Three to six bosons with an exponential well in two dimensions: energy bounds

N bosons move in the two-dimensional continuum at zero total momentum, with H = Σpᵢ²/2m + Σv(rᵢⱼ) and
v(r) = −3 exp(−r).
Units are ħ = m = 1. Bound the ground-state energy E for N = 3 to 6, and decide which clusters are stable.

Bounds and ranges are rounded outwards (lower ends down, upper ends up), with pair levels and h's gap to the continuum rounded down, and ⟨h⟩ and its terms up. Percentages come from the printed numbers, and those after ≤ are rounded up.

Pair bounds. E is at least the number of pairs times the lowest level of h = −a∇² + v. Dropping each pair's overall motion gives a = 1/(N − 1); the Hall–Post identity Σ(pᵢ − pⱼ)² = NΣpᵢ² − (Σpᵢ)² drops nothing and gives a = 2/N. From above, exp(−Σrᵢⱼ²/2Ns) gives each pair ⟨h⟩ = a/2s + ⟨v⟩. Percentages are gaps to the best upper bound, relative to its size.

N = 3. With a = 0.5, E ≥ 3 × (−0.8893) = −2.6679 (19%); with a ≈ 0.6667, E ≥ 3 × (−0.7557) = −2.2671 (1.2%, 0.01 s). At s = 0.697, E ≤ 3 × (0.4783 − 1.2039) = −2.1768; a function of Σrᵢⱼ² reaches −2.2310.

N = 4. With a ≈ 0.3333, E ≥ 6 × (−1.0765) = −6.4590 (23%); with a = 0.5, E ≥ 6 × (−0.8893) = −5.3358 (1.2%, <0.01 s). At s = 0.523, E ≤ 6 × (0.4781 − 1.3415) = −5.1804; a function of Σrᵢⱼ² reaches −5.2478.

N = 5. With a = 0.25, E ≥ 10 × (−1.206) = −12.060 (23%); with a = 0.4, E ≥ 10 × (−0.993) = −9.930 (1.2%, 0.01 s). At s = 0.422, E ≤ 10 × (0.4740 − 1.4437) = −9.6970; a function of Σrᵢⱼ² reaches −9.7753.

N = 6. With a = 0.2, E ≥ 15 × (−1.304) = −19.560 (22%); with a ≈ 0.3333, E ≥ 15 × (−1.077) = −16.155 (1.2%, <0.01 s). At s = 0.357, E ≤ 15 × (0.4669 − 1.5224) = −15.8325; a function of Σrᵢⱼ² reaches −15.9203.

Upper bounds from sums of K Gaussians exp(−Σcᵢⱼrᵢⱼ²), symmetrized as needed:
system | K | E ≤ | gap to the best lower bound | time
N = 3 | 1 | −2.177 | 4.0% | 0.02 s
N = 3 | 4 | −2.241 | 1.2% | 0.09 s
N = 3 | 12 | −2.241 | 1.2% | 0.2 s
N = 3 | 32 | −2.241 | 1.2% | 1.6 s
N = 4 | 1 | −5.181 | 2.9% | <0.01 s
N = 4 | 4 | −5.271 | 1.2% | 0.3 s
N = 4 | 10 | −5.271 | 1.2% | 1.2 s
N = 4 | 24 | −5.271 | 1.2% | 7.8 s
N = 5 | 1 | −9.698 | 2.4% | 0.02 s
N = 5 | 2 | −9.812 | 1.2% | 0.6 s
N = 5 | 6 | −9.813 | 1.2% | 4.7 s
N = 5 | 14 | −9.813 | 1.2% | 26 s
N = 6 | 1 | −15.83 | 2.0% | 0.2 s
N = 6 | 2 | −15.97 | 1.2% | 7.2 s
N = 6 | 4 | −15.97 | 1.2% | 27 s
N = 6 | 7 | −15.97 | 1.2% | 80 s
Temple's inequality is not used, as it needs ⟨H²⟩, which for this potential and these states was not available in closed form.

Uncertified moments, in h's lowest level / in the last trial state:
N | ⟨T⟩ | rms r | R: probability of r < R
3 | 1.389 / 1.402 | 1.263 / 1.236 | 0.35: 0.101 / 0.096; 0.95: 0.498 / 0.492; 2.3: 0.947 / 0.956
4 | 2.789 / 2.824 | 1.082 / 1.054 | 0.3: 0.098 / 0.091; 0.82: 0.496 / 0.487; 2: 0.952 / 0.963
5 | 4.615 / 4.676 | 0.9661 / 0.9406 | 0.27: 0.097 / 0.090; 0.74: 0.498 / 0.488; 1.8: 0.954 / 0.967
6 | 6.842 / 6.933 | 0.8839 / 0.8608 | 0.25: 0.098 / 0.090; 0.68: 0.498 / 0.487; 1.6: 0.948 / 0.961
Dividing ⟨h⟩'s excess by h's even-parity gap bounds the chance that a pair is outside that level: (−0.74700 + 0.7557)/0.7556 ≤ 1.2% for N = 3, (−0.87850 + 0.8893)/0.8819 ≤ 1.3% for N = 4, (−0.9813 + 0.993)/0.957 ≤ 1.3% for N = 5 and (−1.0646 + 1.077)/1.002 ≤ 1.3% for N = 6.

Results. Two particles have energy in [−0.57095, −0.57094]. For N = 3, −2.2671 ≤ E ≤ −2.241: it is 1.670 to 1.697 below its lowest break-up threshold. For N = 4, −5.3358 ≤ E ≤ −5.271: it is 3.003 to 3.095 below its lowest break-up threshold. For N = 5, −9.930 ≤ E ≤ −9.813: it is 4.47 to 4.66 below its lowest break-up threshold. For N = 6, −16.155 ≤ E ≤ −15.97: it is 6.04 to 6.35 below its lowest break-up threshold.